Relaxation rate of a birth–death process with division

A count n = 0, 1, 2, … rises by one at rate b(n) = 1 + 0.25n (inflow + division) and falls by one at rate d(n) = 0.02n(n − 1)(n − 2) + 4n/(n² + 1) (three-body loss + substrate-inhibited removal). Bound the generator's gap Δ, with no cut-off on n.

Bounds are rounded outwards (lower ones down, upper ones up), and the constant B in Hardy's inequality is rounded up. Percentages come from the printed bounds.

For any observable f, the differences f(n+1) − f(n) decay under a tridiagonal matrix whose row n is −d(n), a(n) = b(n) + d(n+1), −b(n+1). Constants drop out, so its lowest level is Δ. A positive trial vector with successive ratios v(n) gives Chen's Barta-type bound Δ ≥ inf κ(n), κ = a(n) − d(n)/v(n−1) − b(n+1)v(n).
With v = 1, κ = (6n⁶ + 6n⁵ − 19n⁴ − 56n³ − 475n² − 462n + 350)/[100(n² + 1)(n² + 2n + 2)], and runs 1.75, −0.65, −0.53, −0.149, 0.298, 0.829, …. Its least value is at n = 1, and gives no bound.
With v = 6/5, κ = (n⁷ + 17n⁶ + 2n⁵ − 165n⁴ − 161n³ − 1282n² − 1162n + 900)/[300(n² + 1)(n² + 2n + 2)], and runs 1.5, −37/60, −46/75, −0.329, 0.0849, 0.658, …. Its least value is at n = 1, and gives no bound.

From π(n+1)/π(n) = b(n)/d(n+1), the equilibrium π runs 0.2396, 0.1198, 0.0936, 0.1064, 0.1310, 0.1330, 0.0982, 0.0516, 0.0197, 0.0056, …, with median 3 and peaks at 0 and 5. Hardy's inequality gives Δ ≥ 1/(4B), where B is the largest product of a tail's probability and the resistance Σ1/(πb) between it and the median. From the unrounded π, the largest on each side are 0.3595 × 13.80 for n ≤ 1 and 0.3095 × 9.189 for n ≥ 5. So Δ ≥ 1/(4 × 4.97) ≥ 0.0503.

To force κ ≥ x, take p(n) = b(n+1)v(n) from the pivots p(n) = a(n) − x − b(n)d(n)/p(n−1). Long values of b, d and a are shown to five digits, but used unrounded:
n | b | d | a | p at x = 0.204, rounded down | at 0.205, up
0 | 1 | 0 | 3 | 2.796 | 2.795
1 | 1.25 | 2 | 2.85 | 1.7518 | 1.7506
2 | 1.5 | 1.6 | 2.82 | 1.2459 | 1.2441
3 | 1.75 | 1.32 | 3.1712 | 1.113 | 1.1095
4 | 2 | 604/425 | 258/65 | 1.2114 | 1.2024
5 | 2.25 | 128/65 | 3921/740 | 1.437 | 1.4088
6 | 2.5 | 564/185 | 7.26 | 1.7521 | 1.645
7 | 2.75 | 4.76 | 9.9623 | 2.2872 | 1.7999
8 | 3 | 2344/325 | 13.519 | 3.855 | 1.2929
9 | 3.25 | 10.519 | 18.046 | – | −8.6009
As p(8) ≥ b(9), continue with v = 1. Then κ(9 + j) − 0.204 ≥ (30j⁶ + 1650j⁵ + 37603j⁴ + 454124j³ + 3059659j² + 10870134j + 15831106)/[500(j² + 18j + 82)(j² + 20j + 101)] ≥ 0, so Δ ≥ 0.204. The pivot −8.6009 shows that a finite block has a level at or below 0.205, so Δ ≤ 0.205.

The same two tests, with x optimized:
pivots kept | tail v | Δ ≥ | Δ ≤ | width over the best upper bound | seconds
2 | 1 | none | 1.35 | – | 0.2
3 | 1 | none | 0.666 | – | 0.2
5 | 1 | 0.0282 | 0.279 | 123% | 0.2
7 | 1 | 0.192 | 0.2139 | 11% | 0.2
9 | 1 | 0.20433 | 0.20523 | 0.44% | 0.2
10 | 1 | 0.204642 | 0.204783 | 0.069% | 0.2
12 | 1 | 0.204689 | 0.204692 | 0.0015% | 0.2

So 0.204689 ≤ Δ ≤ 0.204692, a width of 0.0015% of the upper bound. Hardy reaches 25% of that bound. The test function n has ⟨b⟩/Var n ≈ 1.747/5.872, about 1.45 times that bound (uncertified).